Closed-form bounds for a benzenoid C₂₂H₁₄ hydrocarbon of five rings in the Hubbard model

The molecule is C₂₂H₁₄, with the SMILES c1ccc2c(c1)ccc1c3ccccc3c3ccccc3c21. Its 22 carbons, numbered in that order, have one π orbital each, and the 26 bonds are 1–2–3–4–5–6, 7–8–…–22, 1–6, 4–22, 5–7, 9–22, 10–15 and 16–21. The Hamiltonian is H = −t Σ hᵢⱼ + U Σ nᵢ↑nᵢ↓, where hᵢⱼ = Σσ (c†ᵢσ cⱼσ + h.c.) hops along a bond. Here t = 1 and U = 8, so energies are in units of t.

We bracket E₀, the lowest energy of this finite lattice model with 22 π electrons, from the bond graph and its spectrum. Working figures are rounded, while bounds come from interval arithmetic.

Bounds are rounded outwards (lower ones down, upper ones up), and working figures to the nearest. Gaps and percentages come from the printed bounds, and a percentage after “at least” is rounded down.

The graph is bipartite, with the 11 atoms 1, 3, 5, 8, 10, 12, 14, 16, 18, 20 and 22 on one sublattice and 11 on the other, so by Lieb's theorem the ground state has spin 0. Its adjacency matrix A has no zero eigenvalues, and the eigenvalues are ±x, where y = x² solves y¹¹ − 26y¹⁰ + 287y⁹ − … − 196 = 0. So x = 2.57332, 2.20496, 1.97101, 1.69887, 1.41421, 1.31172, 1.22509, 1, 0.85770, 0.71068 and 0.53192. Dropping the repulsion gives E₀ ≥ −2Σx ≥ −30.999.

At half filling the repulsion equals 4Σ(nᵢ − 1)². Shared equally among each atom's bonds, it leaves 26 dimers, whose lowest states are singlets at w/2 − √(w²/4 + 4), with w the mean of 8/degree over the two ends.

degrees | bonds | w | energy ≥
2 and 2 | 10 | 4 | −0.8285
2 and 3 | 8 | 10/3 | −0.9368
3 and 3 | 8 | 8/3 | −1.0704

These add up to −24.3426. Give each atom all of its repulsion and half of each hop. Its d neighbours act as one orbital with hopping √d/2, so that star's lowest energy is 2 − √(4 + d). With 14 of degree 2 and eight of degree 3, E₀ ≥ −14×0.4495 − 8×0.6458 = −11.4594.

Langer and Mattis's bound splits H − 44 by spin, into two copies of Tσ + 2Σsᵢ(nᵢσ − ½), where Tσ is one spin's hopping and sᵢ = 2nᵢ,−σ − 1 = ±1 is conserved. With s the diagonal matrix of those signs, each is at least −½tr√(A² + 4 − 2(As + sA)). Changing sign on one sublattice reverses only the last term, so by concavity it can be dropped:
E₀ ≥ 44 − tr√(A² + 4) ≈ 44 − 2(3.2591 + 2.9769 + 2.8080 + 2.6241 + 2.4495 + 2.3918 + 2.3454 + 2.2361 + 2.1762 + 2.1225 + 2.0695) = −10.9182, and the certified bound is E₀ ≥ −10.919.

For upper bounds, let the two spins fill the negative levels of −A with opposite staggered potentials ±Δ. At Δ = 3.7, with ω = √(x² + Δ²), each eigenvalue ±x contributes −x²/ω to the hopping energy and Δ/ω to the total staggered moment.

x | eigenvalues | ω | x²/ω | Δ/ω
2.57332 | 2 | 4.50688 | 1.46930 | 0.82097
2.20496 | 2 | 4.30719 | 1.12878 | 0.85903
1.97101 | 2 | 4.19224 | 0.92668 | 0.88258
1.69887 | 2 | 4.07138 | 0.70889 | 0.90878
1.41421 | 2 | 3.96106 | 0.50491 | 0.93409
1.31172 | 2 | 3.92563 | 0.43830 | 0.94252
1.22509 | 2 | 3.89754 | 0.38508 | 0.94932
1.00000 | 2 | 3.83275 | 0.26091 | 0.96536
0.85770 | 2 | 3.79811 | 0.19369 | 0.97417
0.71068 | 2 | 3.76763 | 0.13405 | 0.98205
0.53192 | 2 | 3.73804 | 0.07569 | 0.98982

The hopping energy is −12.45256, and the moment per atom is m = 0.928063. Each atom's double occupancy is (1 − mᵢ²)/4, and uneven moments only lower the total, so this spin-density wave's repulsion is at most 44(1 − m²) ≈ 6.10276, and E₀ ≤ −6.349. A self-consistent unrestricted determinant reaches −6.357, with |n↑ − n↓| = 0.94 (1, 2, 3, 6, 7, 8, 11, 12, 13, 14, 17, 18, 19, 20) and 0.91 (4, 5, 9, 10, 15, 16, 21, 22) on the atoms in brackets.

A product of singlets puts the six-electron ground state on the hexagons {1, 2, 3, 4, 5, 6}, {10, 11, 12, 13, 14, 15} and {16, 17, 18, 19, 20, 21} (at most −2.0481 each) and the two-electron one on 7–8 and 9–22 (4 − √20 = −0.4721 each). The other six bonds average to zero, so E₀ ≤ −7.088.

With the product of singlets, −10.919 ≤ E₀ ≤ −7.088, a gap of 54% of that state's binding energy from separate atoms. A matrix-product state of bond dimension 200 reaches −8.203, so at least 29% of that gap is on the upper side. Redoing the closed-form constructions at other U, with Δ retuned (to 0, the free determinant, for U ≤ 2), gives:

U | E₀ ≥ | ≤ spin-density wave | ≤ product of singlets | gap to the best of these
0.5 | −28.400 | −28.248 | −25.356 | 0.54%
1 | −26.092 | −25.498 | −22.926 | 2.3%
2 | −22.248 | −19.998 | −18.700 | 11%
4 | −16.835 | −11.950 | −12.662 | 33%
16 | −6.153 | −3.230 | −3.673 | 68%